Rotational levels of ¹³⁰Te¹H⁻ up to J = 32

For the ¹Σ⁺ state of ¹³⁰Te¹H⁻, let ρ = r/(1.673 Å) > 0 be the scaled bond length and z = 1 − 1/ρ. At rotational quantum number J, in cm⁻¹,

H_J = 6.022(−d²/dρ² + J(J + 1)/ρ²) + V, V = 177300z² − 100000z³ − 206000z⁴ − 160000z⁵ + 1200000z⁶.

The constant B = 6.022 belongs to the reduced mass 1.0001 u. V was fitted to CCSD(T)/def2-TZVPPD energies from 1.36 to 2.32 Å (rms error 10 cm⁻¹ about its unrounded minimum) and made to keep a single well outside that range; the rounded numbers define H_J.

Bound the lowest eigenvalue E(J) for J ≤ 32, and the rotational constant B₀ = 6.022⟨1/ρ²⟩ of the J = 0 state. All claims are about this model, not about experiment.

Bounds, including the coefficients of linear ones, the range of B₀'s percentage change and any figure marked "at least", are rounded outwards (lower ones down, upper ones up). Gaps and percentages come from the printed numbers.

By Sturm's theorem V ≥ 124680(z − 0.0004)² − 0.1 for all z < 1. The right side is Kratzer's potential, 124680/ρ² − 249260.3/ρ + 124580.2. Its 1/ρ² term joins the centrifugal one, leaving a Coulomb problem at any J. With g = 124680/6.022 = 20704.0850 and n = ½ + √(g + (J + ½)²),

E(J) ≥ 124680·0.9996²·(1 − g/n²) − 0.1.

At J = 0, n = 144.390010 and E ≥ 862; at J = 32, n = 148.013847 and E ≥ 6846. The curve 123000(z + 0.002)² − 2, also under V and with its own g = 20425.1079, gives a lower bound β on the next level when n is raised by 1.

Trial functions ρ^p exp(−bρ) have rational moments. For J = 0 take p = 170.4 and b = 169, so that (340.8 − k)⟨zᵏ⁺¹⟩ = (2.8 − 2k)⟨zᵏ⟩ + k⟨zᵏ⁻¹⟩ and ⟨z⟩ = 0.00822, ⟨z²⟩ = 0.0029623, ⟨z³⟩ = 3.80×10⁻⁵, ⟨z⁴⟩ = 2.59×10⁻⁵, ⟨z⁵⟩ = 5.08×10⁻⁸ and ⟨z⁶⟩ = 3.85×10⁻⁷. The kinetic energy is 6.022·169²/339.8 = 506.16 and ⟨V⟩ = 525.21 − 3.80 − 5.35 − 0.01 + 0.46. The sum ε, rounded up below, is an upper bound, and with the variance σ² Temple's lower bound is ε − σ²/(β − ε).

J | Kratzer's bound | p | b | ε | σ² | β | Temple's bound
0 | 862 | 170.4 | 169 | 1022.7 | 1640 | 2551 | 1021.6
8 | 1289 | 169.85 | 168 | 1449.3 | 1710 | 2971 | 1448.0
16 | 2461 | 170 | 167 | 2622.9 | 1700 | 4124 | 2621.7
24 | 4335 | 168.9 | 164 | 4512.5 | 1850 | 5967 | 4511.1
32 | 6846 | 167.5 | 160 | 7067.7 | 2040 | 8437 | 7066.1

At J = 32 the gap between the bounds, relative to the rotational energy 6045, is 3.7% with Kratzer's curve (200 ms) and 0.026% with Temple's (50 ms, given β). Mixing in the powers ρ^(p−2) to ρ^(p+2) gives [7067.25882, 7067.25956], or 1.2×10⁻⁵% (5 ms, given β, p and b), and with ρ^(p−4) to ρ^(p+4) the gap is 3.3×10⁻⁷% (6 ms). Those nine functions give 1022.40471 ≤ E(0) ≤ 1022.40472, 1448.92848 ≤ E(8) ≤ 1448.92849, 2622.57400 ≤ E(16) ≤ 2622.57401, 4512.14701 ≤ E(24) ≤ 4512.14702 and 7067.25943 ≤ E(32) ≤ 7067.25945.

H_J is linear in λ = J(J + 1), so E is a minimum of linear functions and concave in λ. It lies above the chord from λ = 0 to 1056, and below the line given by the J = 0 trial function, whose ⟨1/ρ²⟩ is 338²/(340.8·339.8). For all 33 values of J at once,

1022.4 + 5.72429λ ≤ E(J) ≤ 1022.7 + 5.94089λ.

At J = 16 (λ = 272) this reads 2579.40688 ≤ E ≤ 2638.62208. The chord loses 43 there, against 160 for Kratzer's curve.

B₀ is the slope at λ = 0, so it lies between the slopes of the chords on either side. The operator is just as well defined for the unphysical λ = ±¼. Thirteen functions give E ≥ 1020.920020 at λ = −¼, E ≤ 1022.404720 at 0 and E ≥ 1023.889391 at ¼, so 5.93868 ≤ B₀ ≤ 5.93880. Zero-point motion thus changes the rotational constant of ¹³⁰Te¹H⁻ by −1.384% to −1.381%. Dunham's first-order estimate, with ω = 2√(6.022·177300) and a₁ = −100000/177300 − 2, is B + 3B²(1 + a₁)/ω = 5.939664, too high by at least 0.00086.

Concavity also makes the rigid rotor E(0) + B₀λ an upper bound. Its certified excess, beside the usual centrifugal estimate (6.022²/177300)λ², is:

J | excess | estimate
8 | [1.0611, 1.0699] | 1.060322
16 | [15.151, 15.185] | 15.1325
24 | [73.465, 73.538] | 73.6335
32 | [226.39, 226.52] | 228.09

At J = 32 the estimate is too high by at least 1.5.

Gaps and ratios use the printed bounds unless stated. Intermediate decimals and uncertified values are each rounded from full precision.